Choosing moments to bound the energy of an open sawtooth chain of 4 triangles in the Hubbard model

The nine sites have one orbital each, and the 12 bonds are 1–2–3–4–5, 1–6, 2–6, 2–7, 3–7, 3–8, 4–8, 4–9 and 5–9. The Hamiltonian is H = −t Σ hᵢⱼ + U Σ nᵢ↑nᵢ↓, where hᵢⱼ = Σσ (c†ᵢσ cⱼσ + h.c.) hops along a bond. Here t = 1 and U = 4, so energies are in units of t.

E₀ is the lowest energy of this finite lattice model with eight electrons. Which of 10 families of constraints raise a lower bound on it most cheaply?

Bounds are rounded outwards (lower ones down, upper ones up), and in the table of candidates, shares between 1.5% and 2% are rounded down. Unless stated otherwise, gaps and percentages come from the printed numbers.

The one-electron levels are −2.9474, −2.1701, −1.1593, −0.3111, 1 (twice), 1.2859, 1.4812 and 1.8208, so eight free electrons close a shell below a gap of 1.3111, at a total of −13.18. With the interaction, the best determinant found, which breaks spin symmetry with |n↑ − n↓| up to 0.72, gives E₀ ≤ −6.4721, and a Lanczos vector of spin 0 over 15,876 determinants gives E₀ ≤ −8.0906. Their difference, 1.6185, serves as the correlation energy.

A ground state makes the matrix ⟨A†B⟩ positive semidefinite for A, B in any list of operators, and has ⟨A†(Σnᵢ − 8)⟩ = 0, so the least ⟨H⟩ under these conditions is a lower bound. The first list has 1, cᵢσ, nᵢ, nᵢ↑nᵢ↓, cᵢ↑cᵢ↓, the spins Sᵢ and their adjoints. Averaging over spin rotations and the eight permutations of the sites that preserve H leaves 95 unknown moments, and the bound is −13.1313. No state has the optimal moments found. They make site 7 empty, single and double with probabilities p₀ = 0.000, p₁ = 1.000 and p₂ = 0.000, for which Cauchy–Schwarz limits √(⟨h₂₇⟩² + ⟨h₃₇⟩²) to √(8p₁)(√p₀ + √p₂) = 0.00, yet they have √(1.281² + 1.105²) = 1.69.

At site 2 the equations of motion are
  [c₂↑, H] = −c₁↑ − c₃↑ − c₆↑ − c₇↑ + 4n₂↓c₂↑,
  [n₂↓c₂↑, H] = 4n₂↓c₂↑ − (n₂↓c₁↑ − S⁻₂c₁↓ + c†₁↓c₂↑c₂↓) − (n₂↓c₃↑ − S⁻₂c₃↓ + c†₃↓c₂↑c₂↓) − (n₂↓c₆↑ − S⁻₂c₆↓ + c†₆↓c₂↑c₂↓) − (n₂↓c₇↑ − S⁻₂c₇↓ + c†₇↓c₂↑c₂↓).
They suggest some of these 10 candidates, each taken together with adjoints, spin-rotated images and i ↔ j:
- Hubbard operators: nᵢ↓cᵢ↑ on the 9 sites
- bond hops: c†ᵢσ cⱼσ′ on the 12 bonds
- spin-dressed electrons: Sᶻᵢcⱼ↑ + S⁻ᵢcⱼ↓ on the 12 bonds
- pair-dressed holes: c†ⱼ↓cᵢ↑cᵢ↓ on the 12 bonds
- exchange operators: Sᵢ·Sⱼ on the 12 bonds
- assisted hops: Σσ (nᵢ,−σ − ½)c†ᵢσ cⱼσ on the 12 bonds
- distant charge dressings: nᵢcₖ↑ on the 12 pairs i, k two bonds apart
- distant pairs: cᵢσ cₖσ′ on the 12 pairs i, k two bonds apart
- three-site operators: the spin-½ parts of c†cc, one factor per site, on the 16 connected triples
- four-site density matrices: ρ ⪰ 0 on the 20 connected sets of four

Each round tries every candidate left. The table gives the share of the remaining gap that it closes, and in brackets the moments that it adds. Of those that close at least 2% and a third of the round's largest share, the best per added moment is kept. A row ends when its family is kept, and too large means over 3500 moments. We stop after six rounds. Figures for sets whose bounds aren't printed use unrounded values.

candidate | round 1 | round 2 | round 3 | round 4 | round 5 | round 6
Hubbard operators | 87% (35)
bond hops | 81% (158) | 33% (149) | 9% (126) | 16% (106) | 22% (34)
spin-dressed electrons | 0% (137) | 71% (162)
pair-dressed holes | 52% (125) | 6% (164) | 16% (247)
exchange operators | 0% (75) | 0% (75) | 0.4% (70) | 1.6% (70) | 2% (62) | 2% (77)
assisted hops | 65% (287) | 13% (268) | 4% (259) | 9% (222) | 22% (197) | 29% (234)
distant charge dressings | 2% (120) | 4% (151) | 4% (265) | 14% (367) | 37% (530) | 23% (517)
distant pairs | 3% (69) | 0% (61) | 2% (61) | 4% (44) | 0% (16) | 0% (16)
three-site operators | 0.4% (824) | 20% (989) | 44% (1252) | 58% (1360)
four-site density matrices | too large | too large | too large | too large | too large | too large

round | added | moments | largest block | seconds for the kept set | E₀ ≥ | gap/correlation energy
1 | Hubbard operators | 130 | 8 | 0.05 | −8.7637 | 42%
2 | spin-dressed electrons | 292 | 17 | 0.07 | −8.2839 | 12%
3 | pair-dressed holes | 539 | 26 | 0.3 | −8.2523 | 10%
4 | three-site operators | 1899 | 59 | 4.8 | −8.1590 | 4.2%
5 | bond hops | 1933 | 59 | 6.0 | −8.1437 | 3.3%
6 | assisted hops | 2167 | 59 | 6.1 | −8.1283 | 2.3%

The spin-dressed electrons work together with the Hubbard operators: they raise the bound by under 0.001 in round 1, but by 0.4798 in round 2. Once the Hubbard operators are in, the gain from bond hops falls from 4.105 to 0.221. Leaving one family out of the final set multiplies its gap by 1.96 (Hubbard operators), 3.4 (spin-dressed electrons), 2.2 (pair-dressed holes), 2.8 (three-site operators), 1.42 (bond hops) and 1.41 (assisted hops).

Here are some uncertified moments of the optima found, beside the symmetry-averaged trial state's. Spin correlations are left out where the energy needn't fix them yet.

moment | round 1 | round 2 | round 6 | trial state
⟨n₁⟩ | 0.913 | 0.894 | 0.891 | 0.893
⟨n₂⟩ | 0.805 | 0.846 | 0.851 | 0.850
⟨n₃⟩ | 0.841 | 0.854 | 0.853 | 0.847
⟨n₇⟩ | 0.948 | 0.939 | 0.941 | 0.941
⟨n₁↑n₁↓⟩ | 0.067 | 0.067 | 0.068 | 0.069
⟨n₂↑n₂↓⟩ | 0.083 | 0.092 | 0.098 | 0.100
⟨n₃↑n₃↓⟩ | 0.088 | 0.100 | 0.105 | 0.107
⟨n₇↑n₇↓⟩ | 0.063 | 0.089 | 0.099 | 0.104
⟨h₁₂⟩ | 0.883 | 0.737 | 0.684 | 0.668
⟨h₁₆⟩ | 1.201 | 1.286 | 1.355 | 1.382
⟨h₂₃⟩ | 0.783 | 0.775 | 0.789 | 0.787
⟨h₂₇⟩ | 0.982 | 1.120 | 1.159 | 1.184
⟨h₃₇⟩ | 0.949 | 0.952 | 0.934 | 0.940
⟨S₁·S₂⟩ | – | −0.106 | −0.065 | −0.055
⟨S₁·S₆⟩ | – | −0.439 | −0.478 | −0.489
⟨S₂·S₃⟩ | – | −0.078 | −0.075 | −0.072
⟨S₂·S₇⟩ | – | −0.293 | −0.296 | −0.300

The mean occupations per one-electron orbital, each rounded on its own, are:

level | round 1 | round 2 | round 6 | trial state
−2.9474 | 1.953 | 1.898 | 1.892 | 1.896
−2.1701 | 1.925 | 1.857 | 1.851 | 1.850
−1.1593 | 1.802 | 1.782 | 1.780 | 1.780
−0.3111 | 1.359 | 1.627 | 1.676 | 1.701
1.0000 | 0.313 | 0.251 | 0.213 | 0.202
1.2859 | 0.192 | 0.160 | 0.172 | 0.161
1.4812 | 0.140 | 0.122 | 0.146 | 0.154
1.8208 | 0.003 | 0.053 | 0.057 | 0.054

With the multipliers checked in interval arithmetic, the families kept give −8.1283 ≤ E₀ ≤ −8.0906. For other values of U, here is the bracket with the first list and Hubbard operators, and the share of it that one more family closes. Families that would need 1800 moments or more in the original model are left out.

U | −8 | −2 | 1 | 2 | 8 | 16
E₀ ≤ | −35.851 | −17.386 | −11.504 | −10.113 | −6.032 | −4.606
E₀ ≥ | −36.792 | −17.642 | −11.586 | −10.396 | −6.945 | −5.444
bond hops | 7% | 14% | 25% | 31% | 32% | 31%
spin-dressed electrons | 17% | 51% | 78% | 77% | 67% | 68%
pair-dressed holes | 22% | 24% | 13% | 8% | 7% | 10%
exchange operators | 0% | 0% | 0% | 0% | 0% | 0%
assisted hops | 21% | 4% | 2% | 6% | 25% | 44%
distant charge dressings | 3% | 8% | 7% | 5% | 4% | 5%
distant pairs | 0% | 0% | 0% | 0% | 0% | 0%
three-site operators | 10% | 36% | 37% | 31% | 16% | 14%